Diffusion coefficient of an exclusion process with neighbour-dependent hopping

Each site of an infinite chain is empty (0) or holds a particle (1). Strings of adjacent sites change at these rates:
0100 ⇌ 0010: 10 both ways
0101 ⇌ 0011: 1 both ways
1100 ⇌ 1010: 2 both ways
1101 ⇌ 1011: 2 both ways
In equilibrium the sites are independent, and 0, 1 have probabilities 3/4, 1/4. Particles are conserved, so there is no gap: if nothing else is conserved, hydrodynamics predicts that a wave of small wave number k relaxes at the rate Dk². Bound the Green–Kubo coefficient D.

Bounds are rounded outwards (lower ones down, upper ones up). Percentages come from the printed bounds, and the one after “at least” is rounded down.

The density is 1/4, and the particle number's variance per site is χ = 3/16. By the Varadhan–Spohn formula, Dχ is the infimum of ΣPc(d + δG)². The sum is over the forward moves, of probability P, rate c and particle displacement d, and δG is the change in any weighted count G of local patterns. G = 0 gives Dχ ≤ (27/256)(10) + (9/256) + (9/256)(2) + (3/256)(2) = 303/256, so D ≤ 101/16.

Upper bounds. Let N count a pattern, with * for any site. Scaling one count optimally removes b²/A, where b = ΣPc·d·δG and A = ΣPc·δG². For G = N(1*11) − N(11*1), the flux Pc, in units of 1/65536, splits by (d, δG) as (1, −1): 2835, (1, 0): 64878, (1, 1): 9099, (1, 2): 756. The best distinct gains from a pattern of up to 4 sites that contains no 0, alone or less its mirror image:
G | b | A | D ≤
N(11) | −9/256 | 27/256 | 6.250
N(1*1) | 9/256 | 1125/2048 | 6.301
N(111) | −9/1024 | 9/256 | 6.301
N(1*11) | 243/4096 | 441/4096 | 6.139
N(11*1) | −243/4096 | 855/8192 | 6.133
N(1*11) − N(11*1) | 243/2048 | 0.2282 | 5.984
Together, N(1*11) − N(11*1) and N(11) have A = [[7479,432], [432,3456]]/32768 and b = (243/2048, −9/256). The weights −A⁻¹b = (−448/825, 331/825) remove b·A⁻¹b, and give D ≤ 5.894.

Lower bounds. Take other reversible rates a, of either sign, on the same moves, such that forward minus backward rates in a window equal h(window less its last site) − h(window less its first). Then ΣPa·δG = 0 for every G, and Cauchy–Schwarz gives Dχ ≥ (ΣPad)²/Σ(Pa²/c).
With each rule padded to 4 sites, take a = 3 for 0100→0010, 1 for 0101→0011, 1 for 1100→1010, −1 for 1101→1011. Then h = 3[*1*] − 2[*11] + 2[1*1] − 2[11*], where brackets test a pattern. So Dχ ≥ (3/8)²/(393/2560), and D ≥ 640/131.
With each rule padded to 6 sites, take a = 18 for 001000→000100, 15 for 001001→000101, 15 for 101000→100100, 12 for 101001→100101, 4 for 001010→000110, 7 for 001011→000111, 1 for 101010→100110, 4 for 101011→100111, 4 for 011000→010100, 1 for 011001→010101, 7 for 111000→110100, 4 for 111001→110101, −4 for 011010→010110, −1 for 011011→010111, −1 for 111010→110110, 2 for 111011→110111. Then h = 18[**1**] − 3[**1*1] − 14[**11*] + 6[**111] + 3[*1**1] + 11[*1*1*] − 6[*1*11] − 14[*11**] + 6[*111*] + 3[1**1*] − 3[1*1**] − 6[11*1*] + 6[111**]. So Dχ ≥ (255/128)²/(16323/4096), and D ≥ 5.311.

Optimizing over all patterns, or all such rates, within a window:
sites | independent choices of a | D ≥ | D ≤ | seconds
2 | – | – | 6.250 | <0.01
3 | – | – | 6.250 | <0.01
4 | 2 | 4.888 | 5.892 | <0.01
5 | – | – | 5.793 | 0.01
6 | 4 | 5.313 | 5.748 | 0.05
7 | – | – | 5.730 | 0.2
8 | 10 | 5.573 | 5.722 | 0.7
10 | 32 | 5.650 | – | 2

So 5.650 ≤ D ≤ 5.722, a width of 1.3% of the upper bound. The uncorrelated estimate G = 0 is too high by at least 10%. With the same rates at other densities (a on 8 sites, G on 7):
density | bound from G = 0 | D ≥ | D ≤
1/28 | 9.405 | 9.367 | 9.375
1/10 | 8.390 | 8.191 | 8.234
1/2 | 3.750 | 2.736 | 2.890
3/4 | 2.313 | 1.880 | 1.909